Ground-state phase diagram of the Blume–Capel model on the ABC-stacked kagome lattice

The infinite ABC-stacked kagome lattice has sites (3,0,0), (1,1,0), (0,1,1), repeated with periods (2,0,1), (0,2,−1) and (−2,2,1), with metric R² = x² + xy + y² + 4z². Each site has a spin S = 0 or ±1, and H = Σ J SᵢSⱼ + Σ D Sᵢ², counting each pair once, with couplings labelled by symmetry class.

class | R² | example | pairs per site
1 | 3 | (3,0,0) to (1,1,0) | 2
2 | 5 | (1,1,0) to (0,1,1) | 2

Bound the ground-state energy per site, E₀, for all real J₁, J₂ and D.

With spatial averages Q = ⟨S²⟩ and C = ⟨SᵢSⱼ⟩, the energy per site is E = DQ + 2J₁C₁ + 2J₂C₂. An inequality that holds in every state of a small cluster can be averaged over all the cluster's symmetry images. That makes it a linear constraint on these moments in any configuration, periodic or not. Below, a, b, c, … are the values on a cluster's sites, in order, and brackets give the classes of their pairs.

On the pair a (3,0,0), b (1,1,0) [in class 1], the integer N = b−a has ⟨N⟩ = 0 and ⟨N²⟩ = 2Q − 2C₁, so N(N−1) ≥ 0 gives L₁ = Q − C₁ ≥ 0.
On the equilateral triangle a (2,−1,0), b (3,0,0), c (1,1,0) [all pairs in class 1], a² + b² + c² + 2ab + 2ac + 2bc ≥ 0 in all 3³ states, so L₂ = Q + 2C₁ ≥ 0.
On (1,1,0), (0,1,1), (1,2,1) [bc in class 1; ab, ac in 2], −ab − ac + bc ≥ −1 in all 3³ states, so L₃ = 1 + C₁ − 2C₂ ≥ 0.
On the sites of L₃, ab + ac + bc ≥ −1 in all 3³ states, so L₄ = 1 + C₁ + 2C₂ ≥ 0.
On the sites of L₂, ab + ac + bc ≥ −1 in all 3³ states, so L₅ = 1 + 3C₁ ≥ 0.
On the sites of L₃, 2a² + b² + c² − 3ab − 3ac + 2bc ≥ 0 in all 3³ states, so L₆ = 2Q + C₁ − 3C₂ ≥ 0.
On the sites of L₃, 2a² + b² + c² + 3ab + 3ac + 2bc ≥ 0 in all 3³ states, so L₇ = 2Q + C₁ + 3C₂ ≥ 0.

These, with the obvious 1 − Q ≥ 0, enclose a polytope with 7 vertices. As E is linear, its least value at a vertex bounds E₀ from below.

vertex | k with Lₖ = 0 | Q | C₁ | C₂ | E
I | 1, 3, 6 | 1 | 1 | 1 | 2J₁ + 2J₂ + D
II | 4, 5 | 1 | −1/3 | −1/3 | (3D − 2J₁ − 2J₂)/3
III | 2, 4, 5, 7 | 2/3 | −1/3 | −1/3 | (2D − 2J₁ − 2J₂)/3
IV | 1, 2, 6, 7 | 0 | 0 | 0 | 0
V | 1, 4, 7 | 1 | 1 | −1 | 2J₁ − 2J₂ + D
VI | 3, 5 | 1 | −1/3 | 1/3 | (2J₂ + 3D − 2J₁)/3
VII | 2, 3, 5, 6 | 2/3 | −1/3 | 1/3 | (2J₂ + 2D − 2J₁)/3

Periodic structures realize these:
I: S = +1 everywhere.
II: S = −1 where y ≡ 0 mod 2; otherwise S = +1 (3-site cell).
III: S = −1 at (1,0,2); S = +1 at (0,1,1); otherwise S = 0, with periods (2,0,1), (0,2,−1), (−2,2,1) (3-site cell).
IV: S = 0 everywhere.
V: S = −1 where z ≡ 0 mod 2; otherwise S = +1 (6-site cell).
VI: S = −1 at (1,1,0), (0,1,1); otherwise S = +1, with periods (2,2,0), (−2,4,0), (0,2,2) (6-site cell).
VII: S = −1 at (0,1,1), (1,0,2); S = +1 at (0,3,0), (1,2,1); otherwise S = 0, with periods (2,2,0), (−2,4,0), (0,2,2) (6-site cell).

As all 7 are realized, the bound is always exact. A realized vertex is a ground state wherever no adjacent vertex (in brackets) is lower:
I: 2J₁ + 2J₂ + D ≤ 0 (IV), J₂ ≤ 0 (V), 2J₁ + J₂ ≤ 0 (VI), 8J₁ + 4J₂ + D ≤ 0 (VII).
II: D ≤ 0 (III), 2J₁ ≥ J₂ (V), J₂ ≥ 0 (VI).
III: D ≥ 0 (II), J₁ + J₂ ≥ D (IV), 8J₁ + D ≥ 4J₂ (V), J₂ ≥ 0 (VII).
IV: 2J₁ + 2J₂ + D ≥ 0 (I), D ≥ J₁ + J₂ (III), 2J₁ + D ≥ 2J₂ (V), J₂ + D ≥ J₁ (VII).
V: J₂ ≥ 0 (I), J₂ ≥ 2J₁ (II), 4J₂ ≥ 8J₁ + D (III), 2J₂ ≥ 2J₁ + D (IV).
VI: 2J₁ + J₂ ≥ 0 (I), J₂ ≤ 0 (II), D ≤ 0 (VII).
VII: 8J₁ + 4J₂ + D ≥ 0 (I), J₂ ≤ 0 (III), J₁ ≥ J₂ + D (IV), D ≥ 0 (VI).

The last table starts from the box in which each moment has its own range, and admits the Lₖ by cluster size. It counts the region's vertices and those that a structure realizes. The searches whose results were kept took 0.04 s, with candidate clusters and inequalities already listed.

inequalities | vertices | realized | relative volume
none | 8 | 2 | 5.79
up to 2 sites | 8 | 2 | 4.34
up to 3 sites | 7 | 7 | 1.00